Two-sided bounds on the lowest M = 0⁺ level of a two-dimensional D⁻ centre with masses 1.1 : 1

Particles 1 and 2 are electrons from different bands, with masses 1.1 and 1, and 3 is a fixed donor. They move in a continuous plane with parabolic bands and 1/r potentials. With ħ = e²/ε = 1,
H = p₁²/2.2 + p₂²/2 − 1/r₁ − 1/r₂ + 1/r₁₂,
where r₁ and r₂ are measured from particle 3.
The M = 0⁺ sector has angular momentum 0 and even parity under reflection. Its continuum starts at E∞ = −2.2, the 1s energy of the neutral donor (1, 3). Enclose its lowest level E₁, relative to the binding energy B₁ = E∞ − E₁.

Bounds and the final range are rounded outwards (lower ends down, upper ends up). Gaps, shortfalls and percentages in the text come from the printed numbers, unless stated otherwise.

Dropping the repulsion. Removing the positive term 1/r₁₂ lowers every level and leaves the hydrogenic energies −0.55/(n₁ − ½)² − 0.5/(n₂ − ½)², of which those with both particles above 1s lie in the continuum. So E₁ ≥ −4.200 (1s1s), E₂ ≥ −2.423 (1s2s) and E₃ ≥ −2.280 (1s3s). Particle 1's orbital is named first. The radial functions begin 1s ∝ exp(−2.2r₁), 1s ∝ exp(−2r₂), 2s ∝ (1 − (4/3)r₂) exp(−(2/3)r₂) and 3s ∝ (1 − 1.6r₂ + 0.32r₂²) exp(−0.4r₂).

Bazley's projection. Part of the repulsion can be put back: summed over the lowest j of these states, Cauchy–Schwarz gives 1/r₁₂ ≥ Σ |m⟩(D⁻¹)ₘₙ⟨n| with Dₘₙ = ⟨m|r₁₂|n⟩. For 1s1s, 1s2s and 1s3s,
D ≈ [0.703, −0.139, −0.0583; −0.139, 3.53, −1.11; −0.0583, −1.11, 9.51],
D⁻¹ ≈ [1.44, 0.0616, 0.0160; 0.0616, 0.297, 0.0350; 0.0160, 0.0350, 0.109],
whose diagonal keeps 58%, 76% and 73% of their mean repulsions 2.47, 0.393 and 0.149. Adding such a matrix, unrounded, to the j energies and diagonalizing gives the bounds below. States left out keep their energies, and are named in brackets where they set a bound.
j | up to | E₁ ≥ | E₂ ≥
1 | 1s1s | −2.779 | −2.423 (1s2s)
2 | 1s2s | −2.773 | −2.280 (1s3s)
3 | 1s3s | −2.772 | −2.245 (2s1s)
4 | 2s1s | −2.766 | −2.241 (1s4s)
5 | 1s4s | −2.765 | −2.225 (1s5s)

Temple and Lehmann. Take the bound on E₂ as ρ = −2.225. No level lies between E₁ and ρ, so (H − E₁)(H + 2.225) ≥ 0. Any ψ with ⟨H⟩ < −2.225 and variance σ² then gives E₁ ≥ ⟨H⟩ − σ²/(−2.225 − ⟨H⟩). Temple's bound uses the lowest Rayleigh–Ritz function, and Lehmann's the function that maximizes the right-hand side, among
ψ = P(Ω) exp(−2.2r₁ − 1.4r₂) + P(Ω − 1) exp(−1.5r₁ − 2r₂) + P(Ω − 1) exp(−6.3r₁ − 6.3r₂),
where each P(n) is a polynomial of degree n in r₁, r₂, r₁₂ (absent for n < 0). In a plane 1/r isn't square-integrable, so ‖Hψ‖ is finite only if the poles cancel. P is therefore restricted so that each term has the logarithmic slopes −2.2 in r₁, −2 in r₂ and 1.047… in r₁₂ at every contact where it doesn't vanish. The first that qualifies is, to three digits,
(1 − 0.6r₂ + 1.05r₁₂ − 0.629r₂r₁₂) exp(−2.2r₁ − 1.4r₂).
For φ = exp(−2.2r₁ − 1.4r₂), with θᵢ the angle at particle i,
Hφ/φ ≈ −3.18 − 0.3/r₂ + 1/r₁₂,
[H, r₁₂]φ/φ ≈ −0.955/r₁₂ + 2 cos θ₁ + 1.4 cos θ₂,
so a factor 1 + 1.05r₁₂ cancels φ's pole at r₁₂ = 0. The table gives the Ritz upper bound, that function's variance, the two lower bounds, and the gap from Lehmann to Ritz.
Ω | terms | Ritz | σ² | Temple | Lehmann | gap/B₁ | seconds
2 | 2 | −2.22 | 0.925 | – | – | – | 0.03
3 | 12 | −2.356 | 0.134 | −3.4 | −3.04 | 4.2 | 0.1
4 | 38 | −2.363 | 0.00903 | −2.429 | −2.392 | 0.18 | 0.2
5 | 80 | −2.3639 | 9.33e-4 | −2.3707 | −2.3666 | 0.016 | 0.5
6 | 141 | −2.36395 | 1.17e-4 | −2.36480 | −2.36441 | 0.0028 | 1
7 | 224 | −2.36395 | 4.87e-5 | −2.36431 | −2.36416 | 0.0013 | 4
Up to Ω = 2 the Ritz value exceeds −2.225, so no lower bound is given. Interval arithmetic certifies −2.36416 ≤ E₁ ≤ −2.36395, and the upper bound gives the scale B₁ ≈ 0.1640.

Lehmann's bound on E₁ at Ω = 5, with other proved values of ρ, each rounded down, and its shortfall from the upper bound −2.36395:
level that ρ bounds, and how | ρ | E₁ ≥ | shortfall/B₁
E₂, Bazley, j = 2 | −2.28 | −2.3684 | 0.027
E₂, as above | −2.225 | −2.3666 | 0.016

Uncertified moments of three trial functions for E₁:
function | Ritz, Ω = 3 | Lehmann, Ω = 3 | Ritz, Ω = 7
⟨r₁⟩ | 0.6710 | 0.6474 | 0.6661
⟨r₂⟩ | 1.046 | 1.472 | 1.038
⟨r₁₂⟩ | 1.410 | 1.785 | 1.400
⟨1/r₁₂⟩ | 1.189 | 0.9882 | 1.203

Where the slack in E₁ is. By quadrature, each range of the larger distance holds these shares of the Ritz function's probability and variance:
max(r₁, r₂) | probability at Ω = 5 | σ² at Ω = 3 | σ² at Ω = 5
below 0.1 | 0.1% | 3.6% | 12.4%
0.1 to 0.4 | 6.6% | 24.6% | 58.3%
0.4 to 1 | 38.2% | 41.8% | 17.7%
1 to 4 | 53.7% | 29.1% | 10.5%
above 4 | 1.4% | 0.9% | 1.1%

Bazley's slack. At j = 5, with an eigenvector of about 0.993 1s1s − 0.096 1s2s − 0.064 2s1s − 0.024 1s3s + …, the bound E₁ ≥ −2.765 falls short of the best upper bound by 2.4 B₁. By the unrounded bounds, adding the single state 2s2s recovers 0.012% of the shortfall, 2p2p 0.15% and 2s3s 0.0011%. These gains needn't add, and these states together recover 0.22%.

What follows. Far out, electron 2 feels no net Coulomb force, yet Ω = 2 already proves binding, and B₁ is 7.45% of |E∞|. These bounds don't exclude a second M = 0⁺ level, which would be bound by at most 0.0250. The last 3 columns show how far each lower bound falls short of the best upper one, divided by that level's scale.
k | Bₖ | no repulsion | Bazley | Lehmann
1 | 0.16395 to 0.16416 | 11 | 2.4 | 0.0013